Lowest level of a quantum-well structure with 200 meV barriers

In this cross-section the outer rectangles reach to infinity. The inner columns are 8, 4 and 6 nm wide, and the inner rows, from the top, 4, 8 and 8 nm high.

  1    2    3    4    5
  6   [7]  [8]   9   10
 11   12  [13] [14]  15
 16  [17] [18] [19]  20
 21   22   23  [24]  25

Brackets mark the well material, with V = 0 and effective mass m = 0.1. Elsewhere V = 200 meV and m = 0.1. Bound the lowest level E of −∇·c∇ + V in the plane, where c = (38.1/m) meV·nm², and its binding energy below the continuum of the quantum wells. Then bound the probabilities of some well-occupied rectangles.

Bounds, including those on the binding energy and probabilities, are rounded outwards (lower ones down, upper ones up). Gaps, binding energies and the probabilities' ranges come from the printed bounds.

In meV and nm, c = 381.0 throughout. Motion along any one column or row costs at least that line's one-dimensional lowest level ε.

line | well widths | ε ≥
column 1, 6, 11, 16, 21 | no well | 200
column 2, 7, 12, 17, 22 | 4 nm and 8 nm | 32
column 3, 8, 13, 18, 23 | 20 nm | 7.2
column 4, 9, 14, 19, 24 | unbounded | 0
column 5, 10, 15, 20, 25 | no well | 200
row 1, 2, 3, 4, 5 | no well | 200
row 6, 7, 8, 9, 10 | 12 nm | 17.1
row 11, 12, 13, 14, 15 | 10 nm | 22.8
row 16, 17, 18, 19, 20 | 18 nm | 8.7
row 21, 22, 23, 24, 25 | 6 nm | 47.6

The outermost lines put the continuum's edge between 47.6462 and 47.6463. With ε as the potential along the other axis, and c throughout, the adiabatic bound is E ≥ 19.2 by columns and 21.0 by rows. Hard walls around a 10×16 nm rectangle give E ≤ 381.0×89π²/6400 ≤ 52.3, too high to show binding.

Hersch's method gives each shared border its own number p, and adds p∫ψ² over that border to the energy on one side and −p∫ψ² on the other, which changes nothing in total. Each rectangle then separates into intervals with these Robin coefficients at their ends (c∂ψ/∂n + pψ = 0), and E is at least the lowest rectangle's level. The table gives each interval's two coefficients and its ground state, with rounded constants and coordinates measured within the rectangle, and adds up the exact levels, each rounded down.

rectangle | x ends: ground state | y ends: ground state | level ≥
1 | (open, −238): exp(0.625x) | (−96, open): exp(−0.252y) | 200 − 148.7 − 24.2 = 27.1
2 | (238, −46): sinh(0.0733x + 0.12) | (−256, open): exp(−0.672y) | 200 − 2.1 − 172.1 = 25.8
3 | (46, 148): cos(0.314x − 0.37) | (−284, open): exp(−0.745y) | 200 + 37.6 − 211.7 = 25.9
4 | (−148, 86): cosh(0.390(6−x) + 0.66) | (−210, open): exp(−0.551y) | 200 − 58.1 − 115.8 = 26.1
5 | (−86, open): exp(−0.226x) | (−242, open): exp(−0.635y) | 200 − 19.5 − 153.8 = 26.7
6 | (open, −296): exp(0.777x) | (216, 96): cos(0.387y − 0.97) | 200 − 230.0 + 57.1 = 27.1
7 | (296, −118): sinh(0.308x + 0.42) | (104, 256): sin(0.405(4−y) + 0.54) | −36.1 + 62.5 = 26.4
8 | (118, 94): cos(0.341x − 0.74) | (−100, 284): sinh(0.215(4−y) + 0.30) | 44.2 − 17.7 = 26.5
9 | (−94, 146): sinh(0.240(6−x) + 0.74) | (−240, 210): cosh(0.630(4−y) + 1.4) | 200 − 22.1 − 151.5 = 26.4
10 | (−146, open): exp(−0.383x) | (−212, 242): sinh(0.556(4−y) + 1.4) | 200 − 56.0 − 117.6 = 26.4
11 | (open, −72): exp(0.189x) | (−246, −216): cosh(0.646(8−y) − 1.4) | 200 − 13.7 − 159.2 = 27.1
12 | (72, −202): cosh(0.530x + 0.37) | (−158, −104): cosh(0.419(8−y) − 0.78) | 200 − 107.2 − 67.1 = 25.7
13 | (202, −4): sin(0.266x + 0.47) | (−36, 100): sinh(0.0513(8−y) + 0.20) | 27.0 − 1.1 = 25.9
14 | (4, 262): sin(0.219(6−x) + 0.31) | (−12, 240): sin(0.141(8−y) + 0.22) | 18.1 + 7.6 = 25.7
15 | (−262, open): exp(−0.688x) | (−10, 212): sin(0.142(8−y) + 0.25) | 200 − 180.2 + 7.7 = 27.5
16 | (open, −276): exp(0.724x) | (160, 246): sin(0.271(8−y) + 0.40) | 200 − 200.0 + 28.0 = 28.0
17 | (276, −48): sinh(0.0803x + 0.11) | (264, 158): sin(0.273y + 0.38) | −2.5 + 28.3 = 25.8
18 | (48, −2): cos(0.159x − 0.67) | (204, 36): sin(0.205y + 0.37) | 9.6 + 15.9 = 25.5
19 | (2, 262): sin(0.215(6−x) + 0.30) | (76, 12): cos(0.145y − 0.94) | 17.6 + 7.9 = 25.5
20 | (−262, open): exp(−0.688x) | (50, 10): cos(0.126y − 0.80) | 200 − 180.2 + 6.0 = 25.8
21 | (open, −202): exp(0.530x) | (open, −160): exp(0.420y) | 200 − 107.1 − 67.2 = 25.7
22 | (202, −4): sin(0.153x + 0.28) | (open, −264): exp(0.693y) | 200 + 8.8 − 183.0 = 25.8
23 | (4, −144): cosh(0.407x + 0.026) | (open, −204): exp(0.535y) | 200 − 63.1 − 109.3 = 27.6
24 | (144, 252): sin(0.328(6−x) + 0.46) | (open, −76): exp(0.199y) | 40.9 − 15.2 = 25.7
25 | (−252, open): exp(−0.661x) | (open, −50): exp(0.131y) | 200 − 166.7 − 6.6 = 26.7

Hence E ≥ 25.5, set by rectangles 18 and 19. Subdividing tightens this. Each row below uses the optimal p on its grid for the lower bound, and Rayleigh–Ritz with piecewise biquadratic functions for the upper one. Those end in exponential tails.

parts per inner side | per open side | numbers p | lower | upper | gap/binding | time
1 | 1 | 40 | 25.78 | 27.51 | 8.2% | 10 ms
2 | 2 | 180 | 26.13 | 26.59 | 2.2% | 30 ms
4 | 4 | 760 | 26.36 | 26.48 | 0.57% | 80 ms
8 | 8 | 3120 | 26.439 | 26.470 | 0.15% | 0.3 s
16 | 17 | 13284 | 26.4608 | 26.4683 | 0.035% | 2.2 s

It binds by 21.1779 to 21.1855 meV (the table divides by the first), where the adiabatic bound allows 26.7 and the certificate 22.2.

Add a potential ±v where the ground state has probability P. As a trial state it gives E(±v) ≤ E ± vP, so with E ≤ 26.4683, Hersch's lower bounds on E(+v) and E(−v) confine P.

place | v | E(+v) ≥ | E(−v) ≥ | proved range of P | best trial state
19 | 2 | 26.9905 | 25.8648 | 26.1% to 30.2% | 28.2%
18 | 2 | 26.9220 | 25.9418 | 22.6% to 26.4% | 24.5%
14 | 2 | 26.7777 | 26.0788 | 15.4% to 19.5% | 17.5%
13 | 2 | 26.6755 | 26.1930 | 10.3% to 13.8% | 12.0%
the barrier | 5 | 26.5857 | 26.2891 | 2.3% to 3.6% | 3.0%